The spinless Salpeter equation for a particle of mass 0.5 in a harmonic trap with a soft Coulomb centre

In the continuum in three dimensions (ħ = c = 1), H = √(p² + 0.25) + V(r), with V = r²/2 + 10/√(1 + r²). Bound the lowest level E for ℓ = 0, 1 and 2. Gaps are relative to the kinetic energy, without the rest mass.

Bounds are rounded outwards (lower ones down, upper ones up). Gaps and other percentages come from the printed numbers.

Two local substitutes for the root give lower bounds. One is Herbst's inequality, which in the sector ℓ is |p| ≥ C/r with C = 2Γ(ℓ/2 + 1)²/Γ(ℓ/2 + ½)². It's applied after √(p² + 0.25) ≥ s|p| + 0.5√(1 − s²) for any s in [0, 1]. The other uses that the square root is operator monotone: for any φ(r), 0.25 + p² ≥ M = 0.25 + φ′ + (2ℓ + 2)φ/r − φ², so H ≥ V + √M if M ≥ 0. From above, the root lies below each tangent (0.25 + p² + μ²)/(2μ), which gives a Schrödinger operator, and Ritz's method can take it exactly in momentum space. All bounds are proved in interval arithmetic. Brackets show the gap to the best bound on the other side.

For ℓ = 0, where the kinetic energy is about 0.502 (uncertified):
- With C = 2/π and s = 0.55, V + 0.55C/r ≥ 6.6439, with its minimum at r ≈ 1.9, and the mass adds about 0.4176, so E ≥ 7.061 (142%).
- φ = 6r/(25 + r²) gives M = 0.25 + 18/(25 + r²) − 48r²/(25 + r²)² and E ≥ 7.272 (99.96%), tightest at r ≈ 2.0.
- The best φ solves a Klein–Gordon problem: a validated node count shows 0.25 + p² ≥ max(7.642 − V, 0)², so E ≥ 7.642 (26%).
- The nonrelativistic tangent μ = 0.5 adds 0.5 to the level of p² + V, at most 7.5632, so E ≤ 8.064 (84%).
- The tangent μ = 1.02 adds about 0.6325 to the level of p²/2.04 + V, at most 7.2204, so E ≤ 7.853 (42%).
- The radial function e^(−0.89r) has ⟨V⟩ ≈ 7.5819 and ⟨p²⟩ = 0.7921, so Jensen's inequality would put its kinetic term below 1.0209. Its momentum density, ∝ p²/(p² + 0.7921)⁴, gives about 0.9350, so E ≤ 8.517 (174%).
- Polynomials of 4, 6 and 8 terms times e^(−4r) give E ≤ 8.3375, 7.7809 and 7.7738 (1.8 s).
So 7.642 ≤ E ≤ 7.7738, a gap of 26%. The last Ritz step gained 5.4% of that.

For ℓ = 1, where the kinetic energy is about 0.812 (uncertified):
- With C = π/2 and s = 0.84, V + 0.84C/r ≥ 7.1291, with its minimum at r ≈ 2.0, and the mass adds about 0.2713, so E ≥ 7.400 (82%).
- φ = 0.46r e^(−0.2r) gives M = 0.25 + 2.3e^(−0.2r) − 0.092r e^(−0.2r) − 0.2116r²e^(−0.4r) and E ≥ 7.606 (57%), tightest at r ≈ 2.0.
- φ = 0.9r e^(−0.2r) − 0.24r e^(−0.1r) gives M = 0.25 − 1.2e^(−0.1r) + 0.024r e^(−0.1r) + 4.5e^(−0.2r) − 0.18r e^(−0.2r) − 0.0576r²e^(−0.2r) + 0.432r²e^(−0.3r) − 0.81r²e^(−0.4r) and E ≥ 7.657 (50%), tightest at r ≈ 2.1.
- The best φ gives E ≥ 7.984 (10%).
- The nonrelativistic tangent μ = 0.5 adds 0.5 to the level of p² + V, at most 8.1800, so E ≤ 8.680 (86%).
- The tangent μ = 1.34 adds about 0.7633 to the level of p²/2.68 + V, at most 7.3586, so E ≤ 8.122 (17%).
- The radial function r e^(−1.3r) has ⟨V⟩ ≈ 7.2628 and ⟨p²⟩ = 1.69, so Jensen's inequality would put its kinetic term below 1.3929. Its momentum density, ∝ p⁴/(p² + 1.69)⁶, gives about 1.2954, so E ≤ 8.559 (71%).
- Polynomials of 4, 6 and 8 terms times r e^(−5r) give E ≤ 8.846, 8.123 and 8.066 (2.2 s).
So 7.984 ≤ E ≤ 8.066, a gap of 10%.

For ℓ = 2, where the kinetic energy is about 1.16 (uncertified):
- With C = 8/π and s = 0.93, V + 0.93C/r ≥ 7.629, with its minimum at r ≈ 2.1, and the mass adds about 0.184, so E ≥ 7.81 (53%).
- φ = 5r/(4 + r²) gives M = 0.25 + 35/(4 + r²) − 35r²/(4 + r²)² and E ≥ 7.98 (38%), tightest at r ≈ 2.2.
- φ = 3r/(4 + r²) + 6r/(25 + r²) gives M = 0.25 + 21/(4 + r²) + 42/(25 + r²) − 15r²/(4 + r²)² − 36r²/((25 + r²)(4 + r²)) − 48r²/(25 + r²)² and E ≥ 8.03 (34%), tightest at r ≈ 2.2.
- The best φ gives E ≥ 8.372 (4.5%).
- The nonrelativistic tangent μ = 0.5 adds 0.5 to the level of p² + V, at most 9.0551, so E ≤ 9.556 (102%).
- The tangent μ = 1.7 adds about 0.9235 to the level of p²/3.4 + V, at most 7.5491, so E ≤ 8.473 (8.7%).
- The radial function r² e^(−1.7r) has ⟨V⟩ ≈ 7.1224 and ⟨p²⟩ = 2.89, so Jensen's inequality would put its kinetic term below 1.7721. Its momentum density, ∝ p⁶/(p² + 2.89)⁸, gives about 1.6703, so E ≤ 8.793 (36%).
- Polynomials of 4, 6 and 8 terms times r² e^(−5r) give E ≤ 8.8464, 8.4303 and 8.4238 (2.2 s).
So 8.372 ≤ E ≤ 8.4238, a gap of 4.5%. The last Ritz step gained 13% of that.

The step from ℓ = 0 to ℓ = 1 is therefore between 0.21 and 0.43.